Weighted clusters for the spin-1/2 Heisenberg model on a partly triangle-decorated trellis lattice, J = (1, 0.5, 0.2, −0.2)

Spins 1/2 sit on the infinite trellis lattice with an extra site joined to both ends of each bond of one kind. Its 2D cell has three sites (A1, A2, B), and A1(1,0) is A1 shifted by (1,0) cells. Each cell's seven bonds form four symmetry classes:
class 1, J₁ = 1: A1–A1(1,0), A2–A2(1,0) (original bonds, making chains)
class 2, J₂ = 0.5: A1–A2(0,−1), A1–A2(1,−1) (original bonds, making chains)
class 3, J₃ = 0.2: A1–A2 (original bonds, making dimers)
class 4, J₄ = −0.2: A1–B, A2–B (making three-site paths)
H = Σ J Sᵢ·Sⱼ counts each bond once, with ħ = 1. Bound the ground-state energy per site, e.

Bounds are rounded outwards (lower ones down, upper ones up). Unless stated otherwise, gaps and percentages come from the printed numbers.

Let c₁, c₂, c₃, c₄ be the means of ⟨S·S⟩ over each class. Then e = (2/3)c₁ + (1/3)c₂ + (1/15)c₃ − (2/15)c₄. Adding angular momenta shows −c₄ ≥ −1/4 on a bond, 2c₁ ≥ −1 on a two-arm star (A1, A1(1,0), A1(−1,0)), 2c₁ + c₃ ≥ −5/4 on a three-arm star (A1, A2, A1(1,0), A1(−1,0)) and c₁ + 2c₂ ≥ −3/4 on a triangle (A1, A1(−1,0), A2(0,−1)). Multiplying by 2/15, 11/60, 1/15 and 1/6 and summing gives e ≥ −0.4250.

Any state bounds e from above. These repeat a unit along the given cell vectors, perhaps with commuting or disjoint gates on top, so that interval arithmetic can evaluate them on the infinite lattice.
optimized unit | repeated by | e ≤
21 unentangled spins | (3,−1) (1,2) | −0.1923
six spins with 14 commuting gates exp(−iθSᶻSᶻ), one a bond, in local axes | (2,0) (1,−1) | −0.2883
one 16-site and two 1-site clusters | (2,1) (2,−2) | −0.2935
one 16-site and two 1-site clusters joined by one 4-site gate | (2,1) (2,−2) | −0.3050

For Anderson's cluster bound, spread one cell's total couplings, 2 for c₁, 1 for c₂, 0.2 for c₃ and −0.4 for c₄, over the matching terms in a cluster, to make an operator W. Averaged over its symmetry copies, ⟨W⟩ = 3e in the ground state, so e ≥ λ/3 for its lowest eigenvalue λ. The weights can be tuned, and other terms added with weights that cancel over equivalent places, since neither changes that average. These are six of 50 clusters tried with tuned weights, each the best trade-off of bound and simplicity in its size range, except V, picked as a weaker contrast:
I, A1 with its six neighbours: A1, B, A2, A2(0,−1), A2(1,−1), A1(1,0), A1(−1,0)
II, A1 with its six neighbours and two further sites: A1, B, A2, A2(0,−1), A2(1,−1), A1(1,0), A1(−1,0), A1(2,0), A1(−2,0)
III, A1 with its six neighbours and four further sites: A1, B, A2, A2(0,−1), A2(1,−1), A1(1,0), A1(−1,0), A2(−1,−1), A2(2,−1), A1(2,0), A1(−2,0)
IV, a class-1 bond with its nine neighbours and two further sites: A1, A1(1,0), A2(1,−1), A2, A2(1,0), B, B(1,0), A2(0,−1), A2(2,−1), A1(−1,0), A1(2,0), A1(−2,0), A1(3,0)
V, B with its two neighbours and ten further sites: B, A1, A2, A1(1,0), A1(−1,0), A2(1,0), A2(−1,0), B(1,0), B(−1,0), A1(0,1), A2(0,−1), A1(−1,1), A2(1,−1)
VI, a class-2 bond with its eight neighbours and four further sites: A1, A2(0,−1), A1(−1,0), A2(1,−1), A1(1,0), A2(−1,−1), B, B(0,−1), A2, A1(0,−1), A1(−2,0), A2(2,−1), A1(2,0), A2(−2,−1)

The table has certified lower bounds on e, with the number of free weights in brackets. The gap is from a row's best bound to the best trial state's energy, relative to that energy's magnitude, 0.3050.
cluster | sites | bonds by class | equal weights | tuned weights | added pair terms | added four-site terms | gap | seconds
I | 7 | 3+4+1+2 | −0.4162 | −0.3602 (3) | none free | none free | 18% | <0.1
II | 9 | 5+4+1+2 | −0.4011 | −0.3412 (4) | −0.3402 (6) | −0.3392 (12) | 11% | 0.3
III | 11 | 7+8+1+2 | −0.3793 | −0.3378 (7) | −0.3373 (13) | −0.3356 (109) | 10% | 15
IV | 13 | 8+6+2+4 | −0.3801 | −0.3339 (7) | −0.3319 (20) | not run | 8.8% | 3
V | 13 | 6+8+3+6 | −0.4143 | −0.3560 (4) | −0.3487 (7) | not run | 14% | 2
VI | 14 | 8+9+2+4 | −0.3641 | −0.3367 (8) | −0.3362 (25) | not run | 10% | 5
On IV, tuned weights close 62% of the gap from −0.3801 and added pair terms 2.7%. The 11 sites of III beat the 13 of V by 0.0131.

Number the sites of IV from 1 to 13. Each row's terms share its weight evenly.
for | terms | equal weight | mean in a ground state of that W | tuned weight
c₁ | 1–2 | 0.25 | −0.574 | 0.718
c₁ | 1–10, 2–11 | 0.5 | −0.219 | 0.988
c₁ | 3–8, 3–9 | 0.5 | −0.478 | 0.026
c₁ | 4–5 | 0.25 | −0.701 | −0.006
c₁ | 10–12, 11–13 | 0.5 | −0.650 | 0.274
c₂ | 1–3, 2–3 | 1/3 | −0.023 | 0.426
c₂ | 1–8, 2–9 | 1/3 | −0.070 | 0.325
c₂ | 8–10, 9–11 | 1/3 | −0.149 | 0.249
c₃ | 1–4, 2–5 | 0.2 | −0.104 | 0.2
c₄ | 1–6, 2–7 | −0.2 | 0.120 | −0.299
c₄ | 4–6, 5–7 | −0.2 | 0.113 | −0.101
Equal weights let c₁ be −0.701 on 4–5 but −0.219 on the equivalent 1–10. Tuning gives these two terms the weights −0.0060 and 0.49, and both means become −0.446 in a mixture of the tuned W's lowest states. For total Sᶻ = 1/2, 3/2, 5/2, 7/2, 9/2, W's lowest levels are −1.0016, −1.0013, −1.0013, −0.9825, −0.9199, and no other sector goes below the least of them. With these rounded weights, interval Cholesky factorization proves W ≥ −1.0017, so e ≥ −0.3339.

That optimum still tells apart operators that the lattice makes equivalent. Added terms equalize the sets (a), (b) and (c) in turn, each the best of up to four tried, using four of the 13 further free weights.
set | added terms | mean just before its turn | weight
(a) | S·S on 1–9, 2–8 | 0.072 | 0.049
(a) | S·S on 3–10, 3–11 | 0.072 | 0.014
(a) | S·S on 8–12, 9–13 | 0.010 | −0.063
(b) | S·S on 4–11, 5–10 | −0.107 | 0.036
(b) | S·S on 4–12, 5–13 | −0.177 | −0.036
(c) | S·S on 6–11, 7–10 | 0.111 | −0.052
(c) | S·S on 6–12, 7–13 | 0.148 | 0.052
The eleven earlier weights are now 0.687, 0.978, 0.048, −0.004, 0.291, 0.496, 0.343, 0.161, 0.2, −0.295, −0.105. With this rounding, W ≥ −0.9979, so e ≥ −0.3327, a gain of 0.0012. With unrounded weights, the three steps bring 62%, 15% and 23% of the gain. The table's −0.3319 comes from a separate certificate, with all 20 free weights tuned to seven decimals.

The best lower bound is the table's entry for IV with added pair terms, whose certificate isn't printed. So −0.3319 ≤ e ≤ −0.3050, which is 0.1127 to 0.1396 below the unentangled state's −0.1923. Diagonalizing 18 sites with periods (2,1) (2,−2) gives an uncertified −0.3251.
uncertified mean | optimum of cluster IV | best trial state | difference × coefficient in e
c₁ | −0.4467 | −0.4227 | 0.0160
c₂ | −0.0360 | −0.0271 | 0.0030
c₃ | −0.0923 | 0.0815 | 0.0116
c₄ | 0.1190 | 0.1473 | −0.0038
The last column adds up to 0.0268, which differs from cluster IV's gap of 0.0269 owing to rounding.

Retuning cluster IV, without added terms, at other values of J₃ gives these bounds, beside its uncertified means:
J₃ | e ≥ | c₁ | c₂ | c₃ | c₄
−0.4 | −0.3534 | −0.43 | −0.05 | 0.18 | 0.20
−0.2 | −0.3421 | −0.44 | −0.05 | 0.15 | 0.19
0 | −0.3342 | −0.44 | −0.05 | 0.08 | 0.17
0.4 | −0.3473 | −0.43 | −0.04 | −0.26 | 0.06
0.6 | −0.3669 | −0.42 | −0.04 | −0.32 | 0.05
1 | −0.4176 | −0.38 | −0.04 | −0.43 | 0.03
Used as a trial state at another J₃, the original ground state has energy e + ((1/3)c₃)(J₃ − 0.2), which can't be below that row's bound. Since e ≤ −0.3050, J₃ = 1 gives c₃ ≥ (−0.4176 + 0.3050)/(4/15) ≥ −0.423 and J₃ = −0.4 gives c₃ ≤ (−0.3534 + 0.3050)/(−0.2) ≤ 0.242.